Ising network of seven spins with a uniform cavity mode

With Pauli matrices X, Y, Z, and no cut-off on the quanta, whose energy is the unit,
H = h + a†a + gV(a + a†), g = 0.3,
h = X₁ + X₂ + X₃ + X₄ + X₅ + X₆ + X₇ + 0.25(Z₁Z₂ + Z₂Z₃ + Z₂Z₆ + Z₃Z₄ + Z₃Z₅ + Z₄Z₅ + Z₅Z₆ + Z₆Z₇),
V = Z₁ + Z₂ + Z₃ + Z₄ + Z₅ + Z₆ + Z₇.
Enclose the lowest energy E.

Bounds are rounded outwards (lower ones down, upper ones up). Gaps come from the printed numbers.

h has the lowest level −7.121. With |A|² = A†A, dropping |a + gV|² leaves h − 0.09V² ≥ −7.751, where
V² = 7 + 2(Z₁Z₂ + Z₁Z₃ + Z₁Z₄ + Z₁Z₅ + Z₁Z₆ + Z₁Z₇ + Z₂Z₃ + Z₂Z₄ + Z₂Z₅ + Z₂Z₆ + Z₂Z₇ + Z₃Z₄ + Z₃Z₅ + Z₃Z₆ + Z₃Z₇ + Z₄Z₅ + Z₄Z₆ + Z₄Z₇ + Z₅Z₆ + Z₅Z₇ + Z₆Z₇).
The bound ignores the commutators
C = [h, V] = −2i(Y₁ + Y₂ + Y₃ + Y₄ + Y₅ + Y₆ + Y₇),
D = [V, C] = −4(X₁ + X₂ + X₃ + X₄ + X₅ + X₆ + X₇),
C†C = 28 + 8(Y₁Y₂ + Y₁Y₃ + Y₁Y₄ + Y₁Y₅ + Y₁Y₆ + Y₁Y₇ + Y₂Y₃ + Y₂Y₄ + Y₂Y₅ + Y₂Y₆ + Y₂Y₇ + Y₃Y₄ + Y₃Y₅ + Y₃Y₆ + Y₃Y₇ + Y₄Y₅ + Y₄Y₆ + Y₄Y₇ + Y₅Y₆ + Y₅Y₇ + Y₆Y₇).

Eigenstates have ⟨[H, Va]⟩ = ⟨(C − V)a − gV²⟩ = 0. Adding cg times this and its adjoint turns the square into |a + g(1 − c)V − gcC|², and leaves h − g²[(1 + c²)V² − c(1 − c)D + c²C†C]. Its lowest level, a lower bound on E for any c, is at least −7.496 at c = 0.15, −7.463 at 0.2, −7.456 at 0.25, −7.478 at 0.3 and −7.612 at 0.4 (near the best of eleven values tried, 80 ms in all). For c = 0.25 the operator is
h − 0.095625V² + 0.016875D − 0.005625C†C = −0.826875 + 0.9325(X₁ + X₂ + X₃ + X₄ + X₅ + X₆ + X₇) − 0.045(Y₁Y₂ + Y₁Y₃ + Y₁Y₄ + Y₁Y₅ + Y₁Y₆ + Y₁Y₇ + Y₂Y₃ + Y₂Y₄ + Y₂Y₅ + Y₂Y₆ + Y₂Y₇ + Y₃Y₄ + Y₃Y₅ + Y₃Y₆ + Y₃Y₇ + Y₄Y₅ + Y₄Y₆ + Y₄Y₇ + Y₅Y₆ + Y₅Y₇ + Y₆Y₇) + 0.05875(Z₁Z₂ + Z₂Z₃ + Z₂Z₆ + Z₃Z₄ + Z₃Z₅ + Z₄Z₅ + Z₅Z₆ + Z₆Z₇) − 0.19125(Z₁Z₃ + Z₁Z₄ + Z₁Z₅ + Z₁Z₆ + Z₁Z₇ + Z₂Z₄ + Z₂Z₅ + Z₂Z₇ + Z₃Z₆ + Z₃Z₇ + Z₄Z₆ + Z₄Z₇ + Z₅Z₇).

The adiabatic bound works with the coordinate q = (a + a†)/2 instead. The zero-point energy of an oscillator of frequency κ gives a†a ≥ (1 − κ²)q² − (1 − κ)/2, and what is left can be minimized at each q. The lowest level of h + 0.6qV is concave in q, so it lies above its chords, and its slope is at most 4.2 in size. At q = 0, ±0.4, …, ±2.8 it is at least −7.122, −7.247, −7.617, −8.216, −9.02, −10.001, −11.129, −12.375. With κ = 0.5 the worst piece is −6.419 − 1.4975q + 0.75q² − 0.25, at q ≈ 0.998, so E ≥ −7.417. A finer and wider grid gives −7.391 at κ = 0.5, and a coherent state at q = 0 gives E ≤ −7.121.

Ritz gives −7.262 with 1 quantum, −7.298 with 2, −7.3145 with 4 and −7.3163032 with 8. From below, E ≥ x if every 128×128 pivot Fₙ = h + n − x − (n + 1)g²VFₙ₊₁⁻¹V is positive, where a completed square shows Fₙ ≥ n/2 for large n. With that and Ritz at 28 quanta, E is in [−7.3163113, −7.3163112] (0.6 s). Relative to the shift from h's level (≈ 0.195) the gaps are 223% (square), 72% (commutator) and 38% (adiabatic).

uncertified means | h | V² | D | C†C
lowest level at c = 0 | −6.91 | 9.39 | 27.49 | 20.46
at c = 0.25 | −6.95 | 8.83 | 27.53 | 21.87
Ritz state, with ⟨a†a⟩ ≈ 0.16 | −6.88 | 7.54 | 26.97 | 33.56

As g varies, with the lower bounds on the left:
g | square | commutator (c) | adiabatic (κ) | E | coherent state
0.075 | −7.153 | −7.137 (0.2) | −7.137 (0.97) | [−7.131, −7.130] | −7.121
0.15 | −7.251 | −7.186 (0.2) | −7.182 (0.88) | [−7.159, −7.158] | −7.121
0.225 | −7.433 | −7.280 (0.2) | −7.248 (0.75) | [−7.213, −7.212] | −7.121
0.3 | −7.751 | −7.456 (0.25) | −7.391 (0.5) | [−7.317, −7.316] | −7.121
0.45 | −9.944 | −9.750 (0.1) | −9.979 (0.05) | [−9.542, −9.541] | −9.479
0.6 | −16.583 | −16.523 (0.05) | −16.926 (0) | [−16.439, −16.438] | −16.416